Weighted clusters for the spin-1/2 ring-exchange model on the ruby lattice, J = (1, 1), K = 0.1

Spins 1/2 sit on the infinite ruby lattice (3.4.6.4). Its 2D cell has six sites (A1 to A6), and A4(0,1) is A4 shifted by (0,1) cells. Each cell's twelve bonds form two symmetry classes:
class 1, J₁ = 1: A1–A3, A1–A6, A2–A4, A2–A5, A3–A6, A4–A5 (making triangles)
class 2, J₂ = 1: A1–A2, A1–A4(0,1), A2–A3(−1,0), A3–A5(0,1), A4–A6(−1,0), A5–A6 (making hexagons)
H = Σ J Sᵢ·Sⱼ + K Σ R counts each bond once, with K = 0.1 and ħ = 1. Each cell has a term R on the rings A1–A2–A5–A6, A1–A3–A5(0,1)–A4(0,1) and A2–A3(−1,0)–A6(−1,0)–A4. It is the cyclic permutation of the four spins plus its inverse. Bound the ground-state energy per site, e.

Bounds are rounded outwards (lower ones down, upper ones up). Unless stated otherwise, gaps and percentages come from the printed numbers.

Let c₁, c₂ be the means of ⟨S·S⟩ over each class and r that of ⟨R⟩ over the rings. Then e = c₁ + c₂ + 0.05 r. One bond has S·S = −3/4, 1/4 at total spin 0, 1, with levels −0.75, 0.25. R lies between −2 and 2. Term by term, e ≥ −2 × 0.75 − (1/2) × 0.2 = −1.6000.

Any state bounds e from above. These repeat a unit along the given cell vectors, perhaps with commuting or disjoint gates on top, so that interval arithmetic can evaluate them on the infinite lattice.
optimized unit | repeated by | e ≤
18 unentangled spins | (1,1) (1,−2) | −0.375 + 10⁻⁶
one 12-site and one 6-site cluster | (1,1) (1,−2) | −0.4717
one 12-site and one 6-site cluster joined by one 4-site, four 3-site and one 2-site gate | (1,1) (1,−2) | −0.5248

For Anderson's cluster bound, spread one cell's total couplings, 6 for c₁, 6 for c₂ and 0.3 for r, over the matching terms in a cluster, to make an operator W. Averaged over its symmetry copies, ⟨W⟩ = 6e in the ground state, so e ≥ λ/6 for its lowest eigenvalue λ. The weights can be tuned, and other terms added with weights that cancel over equivalent places, since neither changes that average. These are six of 40 clusters tried with tuned weights, each the best trade-off of bound and simplicity in its size range, except IV, picked as a weaker contrast:
I, A1 with two of its four neighbours and two further sites: A1, A3, A6, A2(1,0), A4(1,0)
II, A1 with two of its four neighbours and five further sites: A1, A3, A6, A2(1,0), A4(1,0), A5(1,0), A5, A5(0,1)
III, A1 with its four neighbours and six further sites: A1, A3, A6, A2, A4(0,1), A5, A5(0,1), A4, A2(0,1), A3(−1,0), A6(−1,1)
IV, a class-1 triangle with its six neighbours and three further sites: A1, A3, A6, A2, A5, A2(1,0), A4(1,0), A4(0,1), A5(0,1), A4, A2(0,1), A5(1,0)
V, A1 with its four neighbours and eight further sites: A1, A3, A6, A2, A4(0,1), A5, A5(0,1), A4, A2(0,1), A2(1,0), A4(1,0), A3(−1,0), A6(−1,1)
VI, a square with four of its six neighbours and eight further sites: A1, A2, A5, A6, A3(−1,0), A3(0,−1), A4(1,0), A4(0,1), A1(0,−1), A2(1,0), A5(0,1), A6(−1,0), A1(−1,0), A2(0,1), A5(1,0), A6(0,−1)

The table has certified lower bounds on e, with the number of free weights in brackets. The gap is from a row's best bound to the best trial state's energy, relative to 0.5373, that state's depth below the infinite-temperature energy 0.0125.
cluster | sites | bonds by class | equal weights | tuned weights | added pair terms | added four-site terms | gap | seconds
I | 5 | 4+2 | −0.7613 | −0.7606 (2) | none free | none free | 44% | <0.1
II | 8 | 6+4 | −0.6555 | −0.6182 (4) | −0.6131 (7) | −0.6106 (21) | 16% | 0.1
III | 11 | 9+6 | −0.6694 | −0.5947 (6) | −0.5805 (17) | −0.5755 (137) | 9.4% | 9
IV | 12 | 12+6 | −0.6482 | −0.6048 (2) | −0.6029 (3) | −0.5985 (11) | 14% | 0.8
V | 13 | 10+8 | −0.6471 | −0.5818 (9) | −0.5731 (28) | not run | 9.0% | 2
VI | 16 | 14+6 | −0.7725 | −0.6621 (4) | −0.6124 (15) | not run | 16% | 19
On V, tuned weights close 53% of the gap from −0.6471 and added pair terms 7.1%. The 13 sites of V beat the 16 of VI by 0.0393.

Number the sites of V from 1 to 13. Each row's terms share its weight evenly.
for | terms | equal weight | mean in a ground state of that W | tuned weight
c₁ | 1–2, 1–3 | 1.2 | −0.298 | 2.45
c₁ | 2–3 | 0.6 | −0.001 | 0.93
c₁ | 4–6, 5–7 | 1.2 | −0.067 | 1.12
c₁ | 4–8, 5–9 | 1.2 | −0.077 | 0.94
c₁ | 6–8, 7–9 | 1.2 | −0.476 | 0.53
c₁ | 10–11 | 0.6 | −0.589 | 0.03
c₂ | 1–4, 1–5 | 1.5 | −0.187 | 3.02
c₂ | 2–7, 3–6 | 1.5 | −0.403 | 1.15
c₂ | 2–10, 3–11 | 1.5 | −0.211 | 0.78
c₂ | 4–12, 5–13 | 1.5 | −0.656 | 1.05
r | 1–2–7–5, 1–4–6–3 | 0.2 | −0.634 | 0.26
r | 10–2–3–11 | 0.1 | −1.127 | 0.04
Equal weights let c₁ be −0.589 on 10–11 but −0.001 on the equivalent 2–3. Tuning gives these two terms the weights 0.030 and 0.93, and both means become −0.172 in a mixture of the tuned W's lowest states. For total Sᶻ = 1/2, 3/2, 5/2, 7/2, 9/2, W's lowest levels are −3.4909, −3.4909, −3.4758, −3.1734, −1.9554, and no other sector goes below the least of them. With these rounded weights, interval Cholesky factorization proves W ≥ −3.4909, so e ≥ −0.5819. The table's −0.5818 comes from a separate certificate, with the weights tuned to seven decimals.

That optimum still tells apart operators that the lattice makes equivalent. Added terms equalize the sets (a), (b) and (c) in turn, each the best of up to four tried, using eleven of the 19 further free weights.
set | added terms | mean just before its turn | weight
(a) | S·S on 1–8, 1–9 | 0.087 | 0.017
(a) | S·S on 1–10, 1–11 | 0.076 | −0.323
(a) | S·S on 2–4, 3–5 | 0.093 | 0.31
(a) | S·S on 2–6, 3–7 | 0.079 | −0.278
(a) | S·S on 2–9, 3–8 | 0.060 | −0.283
(a) | S·S on 6–12, 7–13 | 0.146 | 0.557
(b) | S·S on 1–12, 1–13 | 0.184 | −0.256
(b) | S·S on 4–5 | 0.186 | −0.02
(b) | S·S on 6–11, 7–10 | 0.222 | 0.326
(b) | S·S on 12–13 | 0.155 | −0.05
(c) | S·S on 1–6, 1–7 | 0.121 | −0.362
(c) | S·S on 2–5, 3–4 | 0.127 | −0.044
(c) | S·S on 2–11, 3–10 | 0.132 | 0.093
(c) | S·S on 8–12, 9–13 | 0.178 | 0.313
The twelve earlier weights are now 2.426, 0.783, 1.264, 1.095, 0.325, 0.107, 3.121, 1.053, 0.708, 1.118, 0.266, 0.034. With this rounding, W ≥ −3.4455, so e ≥ −0.5743, a gain of 0.0076. With unrounded weights, the three steps bring 45%, 24% and 31% of the gain. The table's −0.5731 comes from a separate certificate, with all 28 free weights tuned to seven decimals.

The best lower bound is the table's entry for V with added pair terms, whose certificate isn't printed. So −0.5731 ≤ e ≤ −0.5248, which is 0.1498 to 0.1981 below the unentangled state's −0.375. Diagonalizing 18 sites with periods (1,1) (1,−2) gives an uncertified −0.5650.
uncertified mean | optimum of cluster V | best trial state | difference × coefficient in e
c₁ | −0.1737 | −0.1588 | 0.0149
c₂ | −0.4012 | −0.3773 | 0.0239
r | 0.0381 | 0.2241 | 0.0093
The last column adds up to 0.0481, which differs from cluster V's gap of 0.0483 owing to rounding.

Retuning cluster V, without added terms, at other values of K gives these bounds, beside its uncertified means:
K | e ≥ | c₁ | c₂ | r
−0.5 | −0.7905 | −0.19 | −0.37 | 0.93
−0.3 | −0.7021 | −0.19 | −0.39 | 0.84
−0.1 | −0.6259 | −0.19 | −0.41 | 0.66
0.3 | −0.6629 | −0.21 | −0.27 | −1.24
0.5 | −0.7894 | −0.21 | −0.26 | −1.28
0.9 | −1.0498 | −0.20 | −0.25 | −1.31
Used as a trial state at another K, the original ground state has energy e + (0.5 r)(K − 0.1), which can't be below that row's bound. Since e ≤ −0.5248, K = 0.9 gives r ≥ (−1.0498 + 0.5248)/0.4 ≥ −1.313 and K = −0.5 gives r ≤ (−0.7905 + 0.5248)/(−0.3) ≤ 0.886.